Temple and Schur bounds for Mn₂Fe as a triangle

Sites 1, 3 are Mn³⁺ (s = 2); site 2 is Fe³⁺ (s = 5/2). H = Σ J Sᵢ·Sⱼ over 3 bonds (model values, cm⁻¹):
J = 30 on 1–2
J = 25 on 2–3
J = −5 on 1–3
Bound E(S), the lowest energy of total spin S, and find the ground state's spin.

Bounds are rounded outwards (lower ones down, upper ones up), and the squared elements w and the terms of Schur's sum are rounded up. Errors and differences come from the printed numbers.

With S(…) summing spins, H is H₀ = −5 S₁·S₃ + 25 S(1,3)·S₂ plus V = 5 S₁·S₂. If S(1,3) has spin a, H₀ has Kambe's levels ε = −15 a(a+1) + 12.5 S(S+1) − 79.375. Also 5 S₁·S₂ ≥ −5×2×(5/2 + 1) = −35.

By Weyl, a sector's nth level is at least its nth ε − 35; ρ is this bound for n = 2. Its first Kambe state has ⟨H⟩ = η ≥ E, where each bond of V adds J × projection factors × the dot product of the groups it joins. V's squared elements w to other states follow from 6j symbols, and only nonzero ones are listed. Temple gives E ≥ η − Σw/(ρ − η) if η < ρ. The Schur complement gives E ≥ L if L < ρ and Σ w/(ε − 35 − L) ≤ η − L.

S = 3/2, 4 multiplets: a = 4 at ε = −332.5, 3 at −212.5, 2 at −122.5, 1 at −62.5.
  η = −332.5 + 5×(1/2)×(−25/2) = −363.75, and ρ = −247.5.
  To a = 3 at −212.5: w = 5²×135/112 < 30.14
  Temple: E ≥ −363.75 − 30.14/116.25 ≥ −364.010.
  Schur: L = −364.009 works, as 30.14/116.509 ≤ 0.2587 ≤ 0.259.

S = 5/2, 5 multiplets: a = 4 at ε = −270, 3 at −150, 2 at −60, 1 at 0, …
  η = −270 + 5×(1/2)×(−10) = −295, and ρ = −185.
  To a = 3 at −150: w = 5²×20/7 < 71.43
  Temple: E ≥ −295 − 71.43/110 ≥ −295.650.
  Schur: L = −295.646 works, as 71.43/110.646 ≤ 0.6456 ≤ 0.646.

Diagonalization certifies −363.982104 ≤ E(3/2) ≤ −363.982103. Errors from that upper end, relative to η − E ≈ −363.75 + 363.982103 = 0.232103, with Schur and Ritz keeping the lowest Kambe states exactly:
  Weyl: ≥ −367.5 (1516%)
  Temple: ≥ −364.010 (12%)
  1 state: ≥ −364.009 (12%), ≤ −363.75 (100%)
  2 states: ≥ −363.982176 (0.031%), ≤ −363.98138 (0.31%)
  3 states: ≥ −363.982104 (<0.01%), ≤ −363.982101 (<0.01%)
Second-order perturbation theory, −363.75 − 30.14/120 ≈ −364.001, is too low by 8.1% of η − E.

For other spins Weyl gives E(1/2) ≥ −285 from a = 3, E(7/2) ≥ −217.5 from a = 4, E(9/2) ≥ −105 from a = 4, and no less for the rest. So S = 3/2 is lowest, by between −295.646 + 363.982103 = 68.336103 and −295 + 363.982104 = 68.982104 cm⁻¹.